Intermediate Hamiltonians for a hollow exponential well

In the continuum in three dimensions, H = −∇² + V(r) (ħ = 1, mass ½), with V(r) = −2r e^(−r). Bound the lowest level E with ℓ = 0, by splitting off a solvable Coulomb Hamiltonian H₀ and projecting the rest on N functions. Errors, in brackets, are relative to the binding energy.

Bounds are rounded outwards (lower ones down, upper ones up), and the Sturmians' κ and Z in the safe direction. Errors come from the printed numbers.

Write H = H₀ + W with W > 0. By Cauchy–Schwarz, W ≥ Σ|i⟩(B⁻¹)ᵢⱼ⟨j| for any N functions, where Bᵢⱼ = ⟨i|1/W|j⟩. Bazley takes H₀'s lowest eigenstates, so the levels are bounded below by those of an N×N matrix, but capped at the first level of H₀ that is left out. Ritz's upper bound uses ⟨i|W|j⟩ in place of B⁻¹. Integrals and eigenvalues are enclosed in interval arithmetic, and errors are measured from the middle of a validated node count's interval. The tables give that matrix's lowest eigenvalue, the cap, and the resulting bounds.

For ℓ = 0, −0.148859 < E < −0.148858. The base potential −1.16/r leaves W = 1.16/r − 2r e^(−r). H₀'s levels begin −0.3364, −0.0841 and −841/22500, and its first two reduced radial functions are r e^(−29r/50) and (1 − 29r/100)r e^(−29r/100). In the first, ⟨1/W⟩ ≈ 11.39329, whose inverse 0.0877710 replaces ⟨W⟩ ≈ 0.242561. For N = 2, with normalized functions, B ≈ [[11.39329, 0.9518517], [0.9518517, 9.636579]] and B⁻¹ ≈ [[0.0885013, −0.00874170], [−0.00874170, 0.104635]].
N | matrix's lowest | cap | lower | Ritz
1 | −0.2486 | −0.0841 | −0.249 (67%) | −0.093 (38%)
2 | −0.2482 | −841/22500 | −0.249 (67%) | −0.103 (31%)
3 | −0.2481 | −0.021025 | −0.249 (67%) | −0.104 (30%)
4 | −0.2480 | −0.013456 | −0.248 (67%) | −0.105 (29%)
6 | −0.2480 | −0.00686531 | −0.248 (67%) | −0.105 (29%)

The deeper base −5.5/r, tuned for N = 6, has the levels −7.5625, −121/64 and −121/144. In its lowest state, ⟨1/W⟩ ≈ 0.1090887, whose inverse 9.16685 replaces ⟨W⟩ = 3328105/228488 ≈ 14.5658. For N = 2, with normalized functions, B ≈ [[0.1090887, −0.04653731], [−0.04653731, 0.4775832]] and B⁻¹ ≈ [[9.56444, 0.931991], [0.931991, 2.18469]].
N | matrix's lowest | cap | lower | Ritz
1 | 1.604 | −121/64 | −1.90 (1180%) | 7.01 (4810%)
2 | −0.1160 | −121/144 | −0.841 (465%) | −0.044 (70%)
3 | −0.1590 | −121/256 | −0.473 (218%) | −0.1422 (4.5%)
4 | −0.1590 | −0.3025 | −0.303 (104%) | −0.1422 (4.5%)
6 | −0.15901 | −121/784 | −0.160 (7.5%) | −0.1425 (4.3%)
The cap sets the lower bound on E at N = 1, 2, 3 and 4.

Bound Coulomb states are not complete, but the Sturmians Sₙ, which are r e^(−κr) times Laguerre polynomials orthonormal in the weight 1/r, are. With a base −Z/r, they make H₀ + κ² diagonal, with entries 2κ(n + 1) − Z for n = 0, 1, …. Projecting W on Sₙ/r then proves E ≥ −κ² if that diagonal plus B⁻¹ is positive, and no omitted entry is negative. Any Z ≥ 1.1 keeps W positive, and Z is taken about as large as the omitted entries allow. The Ritz column uses its own κ, at which −κ² is its result. For N = 1, κ = 0.416 and Z = 1.66 give the entries −0.828 and 0.004, and B⁻¹ ≈ 0.829239 lifts the first to 0.0012. For N = 2, κ = 0.397 and Z = 2.3 give the entries −1.506, −0.712 and 0.082. Then B ≈ [[0.661917, 0.0420791], [0.0420791, 0.515149]], and the sum [[0.0126494, −0.124048], [−0.124048, 1.23932]] has determinant 0.00029.
N | κ | Z | lower | Sturmian Ritz | time
1 | 0.416 | 1.66 | −0.174 (17%) | −0.124 (17%) | 60 ms
2 | 0.397 | 2.3 | −0.1577 (5.9%) | −0.134 (10%) | 0.1 s
3 | 0.3889 | 3.1 | −0.1513 (1.6%) | −0.136 (8.6%) | 0.4 s
4 | 0.38682 | 3.8 | −0.14963 (0.52%) | −0.1435 (3.6%) | 0.3 s
6 | 0.38601 | 5.4 | −0.14901 (0.10%) | −0.14843 (0.29%) | 0.6 s
From below, two Sturmians beat the best result with six bound states.